Three-spin clusters in a Heisenberg magnet on a graph of six sites and twelve bonds

Site i has spin sᵢ and spin vector Sᵢ (ħ = 1). Enclose the lowest eigenvalue E₀ of
  (a) H = 3S₁·S₂ + 6S₁·S₃ + 6S₁·S₄ + 5S₂·S₃ + 5S₂·S₄ + 6S₂·S₅ + 3S₃·S₄ + 5S₃·S₅ + 6S₃·S₆ + 5S₄·S₅ + 6S₄·S₆ + 6S₅·S₆, with all spins 1/2
  (b) H = 4S₁·S₂ + 3S₁·S₃ + 3S₁·S₄ + 2S₂·S₃ + 2S₂·S₄ + 3S₂·S₅ + 3S₃·S₄ + 2S₃·S₅ + 3S₃·S₆ + 2S₄·S₅ + 3S₄·S₆ + 4S₅·S₆, with all spins 1/2

Bounds are rounded outwards (lower ones down, upper ones up). Percentages come from the rounded numbers as printed.

(a) Giving each term its own lowest eigenvalue, E₀ ≥ −93/2. On the doublets of three spins ½, the swaps 2Sᵢ·Sⱼ + ½ act as reflections in mirrors 60° apart. So a cluster with couplings u, v, w has the levels −(u + v + w)/4 ± R/2, with R² = u² + v² + w² − uv − uw − vw, and a quartet at (u + v + w)/4. Split H into these parts:
  3S₁·S₂ + 3S₁·S₃ + 3S₂·S₃ has R² = 9 + 9 + 9 − 9 − 9 − 9 = 0, minimum −9/4
  (5/2)S₁·S₃ + (5/2)S₁·S₄ + (5/2)S₃·S₄ has R² = 25/4 + 25/4 + 25/4 − 25/4 − 25/4 − 25/4 = 0, minimum −15/8
  (1/2)S₁·S₃ + (1/2)S₃·S₆ has R² = 1/4 + 1/4 − 1/4 = 1/4, minimum −1/2
  (7/2)S₁·S₄ + (7/2)S₄·S₆ has R² = 49/4 + 49/4 − 49/4 = 49/4, minimum −7/2
  2S₂·S₃ + 2S₂·S₅ + 2S₃·S₅ has R² = 4 + 4 + 4 − 4 − 4 − 4 = 0, minimum −3/2
  4S₂·S₄ + 4S₂·S₅ + 4S₄·S₅ has R² = 16 + 16 + 16 − 16 − 16 − 16 = 0, minimum −3
  S₂·S₄ + S₄·S₆ has R² = 1 + 1 − 1 = 1, minimum −1
  (1/2)S₃·S₄ + (1/2)S₃·S₆ + (1/2)S₄·S₆ has R² = 1/4 + 1/4 + 1/4 − 1/4 − 1/4 − 1/4 = 0, minimum −3/8
  3S₃·S₅ + 5S₃·S₆ + 5S₅·S₆ has R² = 9 + 25 + 25 − 15 − 15 − 25 = 4, minimum −17/4
  S₄·S₅ + S₄·S₆ + S₅·S₆ has R² = 1 + 1 + 1 − 1 − 1 − 1 = 0, minimum −3/4
The shared terms add up: 3 + 5/2 + 1/2 = 6 for S₁·S₃; 3 + 2 = 5 for S₂·S₃; 5/2 + 7/2 = 6 for S₁·S₄; 5/2 + 1/2 = 3 for S₃·S₄; 1/2 + 1/2 + 5 = 6 for S₃·S₆; 7/2 + 1 + 1/2 + 1 = 6 for S₄·S₆; 2 + 4 = 6 for S₂·S₅; 2 + 3 = 5 for S₃·S₅; 4 + 1 = 5 for S₂·S₄, S₄·S₅; 5 + 1 = 6 for S₅·S₆. So E₀ ≥ −19.

For an upper bound, take 3a + 4b − 2c, where a = (1,3)(2,4)(5,6), b = (1,4)(2,5)(3,6), c = (1,5)(2,6)(3,4) are products of singlets (↑↓ − ↓↑)/√2. Between two of them, Sᵢ·Sⱼ is −3/4 or 3/4 times the overlap if their bonds link i to j in an odd or even number of steps, and otherwise 0. So
  ⟨a|H|a⟩ = (3/4)(−6 − 5 − 6) = −51/4
  ⟨a|b⟩ = 1/4, ⟨a|H|b⟩ = (3/16)(3 − 6 − 6 − 5 − 5 − 6 + 3 + 5 − 6 + 5 − 6 − 6) = −45/8
  ⟨a|c⟩ = 1/4, ⟨a|H|c⟩ = (3/16)(−3 − 6 + 6 + 5 − 5 + 6 − 3 + 5 − 6 − 5 + 6 − 6) = −9/8
  ⟨b|H|b⟩ = (3/4)(−6 − 6 − 6) = −27/2
  ⟨b|c⟩ = 1/4, ⟨b|H|c⟩ = (3/16)(3 + 6 − 6 + 5 − 5 − 6 − 3 − 5 − 6 + 5 + 6 + 6) = 0
  ⟨c|H|c⟩ = (3/4)(−3) = −9/4
and ⟨H⟩ = [9·(−51/4) + 24·(−45/8) − 12·(−9/8) + 16·(−27/2) + 4·(−9/4)]/[9 + 24·(1/4) − 12·(1/4) + 16 − 16·(1/4) + 4] = −1845/112 ≤ −16.4732.

Hence −19 ≤ E₀ ≤ −16.4732, a gap of 15% of the trial energy's depth below the spectrum's mean (at 0). Numerically (uncertified) E₀ ≈ −16.6399, so the lower bound has 93% of the slack.

(b) Term by term, E₀ ≥ −51/2. Split H into these parts:
  (3/2)S₁·S₂ + (3/2)S₁·S₃ + (3/2)S₂·S₃ has R² = 9/4 + 9/4 + 9/4 − 9/4 − 9/4 − 9/4 = 0, minimum −9/8
  (3/2)S₁·S₂ + (3/2)S₁·S₄ + (3/2)S₂·S₄ has R² = 0, minimum −9/8
  S₁·S₂ + S₂·S₅ has R² = 1, minimum −1
  (3/2)S₁·S₃ + (3/2)S₁·S₄ + (3/2)S₃·S₄ has R² = 0, minimum −9/8
  (1/2)S₂·S₃ + (1/2)S₂·S₅ + (1/2)S₃·S₅ has R² = 0, minimum −3/8
  (1/2)S₂·S₄ + (1/2)S₂·S₅ + (1/2)S₄·S₅ has R² = 0, minimum −3/8
  S₂·S₅ + S₅·S₆ has R² = 1, minimum −1
  (3/2)S₃·S₄ + (3/2)S₃·S₆ + (3/2)S₄·S₆ has R² = 0, minimum −9/8
  (3/2)S₃·S₅ + (3/2)S₃·S₆ + (3/2)S₅·S₆ has R² = 0, minimum −9/8
  (3/2)S₄·S₅ + (3/2)S₄·S₆ + (3/2)S₅·S₆ has R² = 0, minimum −9/8
Here 3/2 + 3/2 + 1 = 4 for S₁·S₂; 3/2 + 3/2 = 3 for S₁·S₃, S₁·S₄, S₃·S₄, S₃·S₆, S₄·S₆; 3/2 + 1/2 = 2 for S₂·S₃, S₂·S₄; 1 + 1/2 + 1/2 + 1 = 3 for S₂·S₅; 1/2 + 3/2 = 2 for S₃·S₅, S₄·S₅; 1 + 3/2 + 3/2 = 4 for S₅·S₆. So E₀ ≥ −19/2 = −9.5.

For an upper bound, take 4a − b, where a = (1,2)(3,4)(5,6), b = (1,6)(2,5)(3,4). So
  ⟨a|H|a⟩ = (3/4)(−4 − 3 − 4) = −33/4
  ⟨a|b⟩ = −1/2, ⟨a|H|b⟩ = (−3/8)(−4 − 3 − 3 − 4) = 21/4
  ⟨b|H|b⟩ = (3/4)(−3 − 3) = −9/2
and ⟨H⟩ = [16·(−33/4) − 8·(21/4) − 9/2]/[16 − 8·(−1/2) + 1] = −17/2 = −8.5.

Hence −9.5 ≤ E₀ ≤ −8.5, a gap of 12% of the trial energy's depth below the spectrum's mean (at 0). Numerically E₀ ≈ −8.5000, so the lower bound has all of the slack.